Bazley's bounds for two anyons with statistics parameter 2/5 in a trap, with inverse-quartic repulsion

Two anyons in a plane gain the phase exp(iπα), α = 2/5, on exchange, and their wavefunction vanishes at contact. They have H = ½(p₁² + p₂² + r₁² + r₂²) + V in oscillator units, with V = 80/r⁴ at distance r. E is the lowest level with relative angular momentum −2 + α and an unexcited centre of mass.

Bounds are rounded outwards (lower ones down, upper ones up). Gaps and other percentages come from the printed numbers.

Write the state as f(r) times the free r^(8/5) exp(−r²/4). On f, H = 18/5 + K + V, and means ⟨…⟩ have the weight r^(21/5) exp(−r²/2). Here Krᵏ = k rᵏ − k(k + 16/5) rᵏ⁻², so Kr² = −52/5 + 2r². ⟨Krᵏ⟩ = 0 gives ⟨r⁻⁴⟩ = 25/96, ⟨r⁻²⟩ = 5/16, ⟨r²⟩ = 26/5, ⟨r⁴⟩ = 936/25, ⟨r⁶⟩ = 43056/125 and ⟨r⁸⟩ = 2411136/625.

K has eigenfunctions f₀ = 1 and f₁ = 1 − (5/26)r², at 0 and 2, and ⟨f₁²⟩ = ⟨1 − (5/13)r² + (25/676)r⁴⟩ = 1 − 2 + 18/13 = 5/13. If P projects on the first n, Schwarz's inequality gives Bazley's V ≥ P(PV⁻¹P)⁻¹P. K plus this smaller operator is an n × n matrix with all other levels untouched, so its levels are lower bounds. V⁻¹ = r⁴/80 needs
⟨f₀|r⁴|f₀⟩ = ⟨r⁴⟩ = 936/25
⟨f₀|r⁴|f₁⟩ = ⟨r⁴ − (5/26)r⁶⟩ = 936/25 − 1656/25 = −144/5
⟨f₁|r⁴|f₁⟩ = ⟨r⁴ − (5/13)r⁶ + (25/676)r⁸⟩ = 936/25 − 3312/25 + 46368/325 = 3096/65.
Normalized, V⁻¹ ≈ [[0.4680, −0.5805], [−0.5805, 1.548]], which is inverted before rounding.
n = 1 gives the level 80/(936/25) ≈ 2.137, but f₁ stays at 2, so only E − 18/5 ≥ 2.
For n = 2, inverting and adding K gives [[3.9948, 1.4980], [1.4980, 3.2077]], with lowest eigenvalue 3.60125 − √(0.39355² + 1.4980²) ≈ 2.052 < 4, so E − 18/5 ≥ 2.052.

From above, ⟨1/r⁴ − (5/26)/r²⟩ = 25/96 − 25/416 = 125/624 and ⟨1/r⁴ − (5/13)/r² + 25/676⟩ = 25/96 − 25/208 + 25/676 = 2875/16224 give the Ritz matrix [[20.8333, 25.8406], [25.8406, 38.8590]], with lowest eigenvalue 29.84615 − √(9.01285² + 25.8406²) ≈ 2.479. Here are the bounds on E − 18/5, with gaps relative to V's shift of this level, about 2.13.
n | lower | upper | gap
1 | 2.000 | 20.834 | 884%
2 | 2.052 | 2.479 | 20%
4 | 2.108 | 2.136 | 1.3%
8 | 2.12488 | 2.12571 | 0.039%
16 | 2.125232 | 2.125298 | 0.0031%
32 | 2.12526705 | 2.12526795 | 4.2×10⁻⁵%
The last step divides the gap by 0.0031/(4.2×10⁻⁵) ≈ 74, and 35% of the rest is the lower bound's, measured from the middle of the final enclosure. Inner projections and Rayleigh–Ritz on 24 powers of r, odd ones included (0.24 s), give 2.1252673603 ≤ E − 18/5 ≤ 2.1252673622. Altogether 5.7252673603 ≤ E ≤ 5.7252673622.